Onsager's lower bound for the einsteinium atom

The einsteinium atom has 99 electrons and a fixed nucleus, with H = Σᵢ(−½∇ᵢ² − 99/rᵢ) + W (continuum, nonrelativistic, atomic units), where W sums 1/rᵢⱼ over 4851 pairs. Bound its lowest energy E by replacing W with a one-electron potential.

Bounds are rounded outwards (lower ones down, upper ones up). Gaps and percentages come from the printed numbers.

The Hartree–Fock determinant [Rn] 5f¹² 7s ⁴H gives E ≤ −30545. Its repulsion, 11444, is a spherical Hartree energy of 11931 less X = 487 for exchange and self-interaction. Dropping W leaves hydrogenic shells with 2, 8, 18, 32 and 39 electrons, so E ≥ −99²(2/2 + 8/8 + 18/18 + 32/32 + 39/50) ≥ −46849.

Smear each electron into a unit cloud ∝ exp(−|x − xᵢ|²/s²). By Newton's theorem two clouds repel by at most 1/rᵢⱼ, and the 99 clouds minus any screening charge σ have positive Coulomb energy, a square that we drop. If σ is a sum of Gaussians with charges q and radii a,

W ≥ Σᵢu(rᵢ) − D,  u(r) = Σq erf(r/√(a² + s²))/r − 1/(√(2π)s),  D = ΣΣqq′/√(π(a² + a′²)).

The electrons are now independent, so E is at least the sum of the 99 lowest levels of −½∇² − 99/r + u, less D. One Gaussian, with q = 73.5, a = 0.21 and s = 0.056, makes u = 73.5 erf(r/√0.047236)/r − 1/(0.056√(2π)) and D = 73.5²/(0.21√(2π)) ≤ 10262.80. Sturm counts bound the levels from below, per electron: 1s² −4526.86, 2s² −861.81, 2p⁶ −858.68, 3s² −220.71, 3p⁶ −214.95, 3d¹⁰ −202.76, 4s² −64.73, 4p⁶ −59.82, 4d¹⁰ −49.28, 5s² −34.63, 5p⁶ −32.69, 4f¹⁴ −31.95, 5d¹⁰ −28.88, 6s² −23.51, 5f¹⁴ −23.13, 6p⁵ −22.57, so E ≥ −22154.51 − 10262.80 ≥ −32418.

Mean radii run from 0.015 to 5.8, so let each electron take, at each r, the allowed s that makes u largest. Each row refits the parameters (the first four rows start from the later ones), and its gap is measured from −30545.

Gaussians in σ | total charge | allowed widths | E ≥ | gap | gap/X | seconds
1 | 73.5 | 0.056 | −32418 | 1873 | 3.85 | 0.7
5 | 97.8 | 0.043 | −31643 | 1098 | 2.25 | 1
6 | 97.89 | 0.025, 0.095 | −31240 | 695 | 1.43 | 1
6 | 98 | 0.02, 0.054, 0.18 | −31131 | 586 | 1.20 | 1
1 | 72.7 | all | −32080 | 1535 | 3.15 | 0.4
2 | 87.8 | all | −31191 | 646 | 1.33 | 0.7
3 | 95.4 | all | −31046 | 501 | 1.03 | 2
4 | 97 | all | −31024 | 479 | 0.984 | 2
5 | 99.1 | all | −31021 | 476 | 0.977 | 3
6 | 98.8 | all | −31020 | 475 | 0.975 | 3

Of the first row's gap, more Gaussians alone remove 41%, free widths alone 18%, and both 75%.

With the single width 0.043, (q, a) = (4.9, 0.049), (14.5, 0.091), (34.2, 0.23), (30.5, 0.63), (13.7, 1.6) gives D ≤ 11218.19 and, per electron, the lower bounds 1s² −4437.19, 2s² −801.70, 2p⁶ −790.74, 3s² −209.40, 3p⁶ −199.86, 3d¹⁰ −178.24, 4s² −60.28, 4p⁶ −55.26, 4d¹⁰ −44.79, 4f¹⁴ −29.20, 5s² −20.09, 5p⁶ −18.00, 5d¹⁰ −14.05, 6s² −10.59, 6p⁶ −10.03, 7s² −9.46, 5f¹¹ −9.42, so E ≥ −20423.98 − 11218.19 ≥ −31643.

The last row's (q, a) = (1.5, 0.014), (4.9, 0.038), (13.8, 0.092), (32.4, 0.23), (30, 0.59), (16.2, 1.3) gives D ≤ 11914.60 (the unrounded sum of self-energies near 64.1, 252, 826, 1821, 609, 80.5 and cross terms near 205, 251, 238, 86.0, 21.1, 767, 768, 281, 68.9, 2037, 782, 194, 1732, 449, 384). At a few radii, with one term for each Gaussian and the smeared electron's self-energy last, adding the terms as rounded:

r | best s | u(r) | screened charge 99 − ru
0.01 | 0.011 | 86 + 137 + 167 + 159 + 57 + 14 − 36 = 584 | 93.2
0.03 | 0.016 | 48 + 114 + 161 + 158 + 57 + 14 − 25 = 527 | 83.2
0.1 | 0.035 | 15.0 + 48.7 + 117.2 + 148.0 + 56.7 + 14.0 − 11.4 = 388.2 | 60.2
0.3 | 0.083 | 5.0 + 16.3 + 46.0 + 99.1 + 52.4 + 13.8 − 4.8 = 227.8 | 30.7
1 | 0.29 | 1.50 + 4.90 + 13.80 + 32.40 + 29.06 + 11.53 − 1.38 = 91.81 | 7.2
3 | 1.1 | 0.50 + 1.63 + 4.60 + 10.80 + 9.99 + 5.33 − 0.36 = 32.49 | 1.5
10 | 4.2 | 0.150 + 0.490 + 1.379 + 3.237 + 2.997 + 1.618 − 0.095 = 9.776 | 1.2

Its lowest levels, beside those of the bare nucleus:

subshell | electrons | −99²/2n² | level ≥ | running sum
1s | 2 | −4901 | −4331.86 | −8663.72
2s | 2 | −1225 | −767.71 | −10199.14
2p | 6 | −1225 | −746.79 | −14679.88
3s | 2 | −545 | −199.37 | −15078.62
3p | 6 | −545 | −188.50 | −16209.62
3d | 10 | −545 | −167.62 | −17885.82
4s | 2 | −306 | −52.34 | −17990.50
4p | 6 | −306 | −47.07 | −18272.92
4d | 10 | −306 | −37.04 | −18643.32
4f | 14 | −306 | −22.93 | −18964.34
5s | 2 | −196 | −11.18 | −18986.70
5p | 6 | −196 | −9.01 | −19040.76
5d | 10 | −196 | −5.09 | −19091.66
6s | 2 | −136 | −1.33 | −19094.32
6p | 6 | −136 | −0.77 | −19098.94
5f | 13 | −196 | −0.44 | −19104.66

So E ≥ −19104.66 − 11914.60 ≥ −31020, and the gap of 475 is 1.6% of the upper bound's size and 4.2% of the repulsion. Compared with the determinant, the lowest filling has 1 more in 5f, with 1 fewer in 7s. Deleting each Gaussian in turn, without refitting, costs 70, 358, 1371, 3008, 889 and 99.

Evaluating each step in the determinant splits the gap (uncertified):

source | first row | last row
smearing | 722 | 205
square: clouds about their spherical mean | 411 | 264
square: that mean minus σ | 601 | 2
the rest: orbital relaxation, mesh and rounding | 139 | 4

The hole energy, u minus the potential of σ, stands in for exchange. Per electron:

orbital | ⟨r⟩ | s there | exchange | hole energy | ratio
1s | 0.015 | 0.012 | −34.9 | −53.2 | 1.5
2s | 0.064 | 0.026 | −14.7 | −25.5 | 1.7
2p | 0.054 | 0.023 | −14.7 | −28.2 | 1.9
3s | 0.16 | 0.050 | −7.69 | −13.9 | 1.8
3p | 0.15 | 0.047 | −7.56 | −14.6 | 1.9
3d | 0.13 | 0.042 | −7.43 | −15.5 | 2.1
4s | 0.33 | 0.090 | −4.20 | −7.64 | 1.8
4p | 0.33 | 0.090 | −4.04 | −7.77 | 1.9
4d | 0.32 | 0.088 | −3.78 | −7.83 | 2.1
4f | 0.31 | 0.085 | −3.39 | −7.81 | 2.3
5s | 0.67 | 0.19 | −2.02 | −3.83 | 1.9
5p | 0.70 | 0.20 | −1.87 | −3.72 | 2.0
5d | 0.77 | 0.22 | −1.56 | −3.39 | 2.2
5f | 1.1 | 0.32 | −0.989 | −2.46 | 2.5
6s | 1.6 | 0.51 | −0.642 | −1.41 | 2.2
6p | 1.8 | 0.59 | −0.494 | −1.20 | 2.4
7s | 5.8 | 2.4 | −0.0899 | −0.247 | 2.7

Summed over the determinant's electrons, hole energies overshoot exchange by 37, 103, 135, 132, 51, 5.8 and 0.16 in shells n = 1, 2, 3, 4, 5, 6 and 7. The Thomas–Fermi energy −0.768745 × 99^(7/3) = −34855 is provably too low, and with Scott's term 99²/2 it becomes −29955, which is provably too high. The gap is 3571 times the 7s orbital's binding energy, 0.133, far too coarse for ionization energies.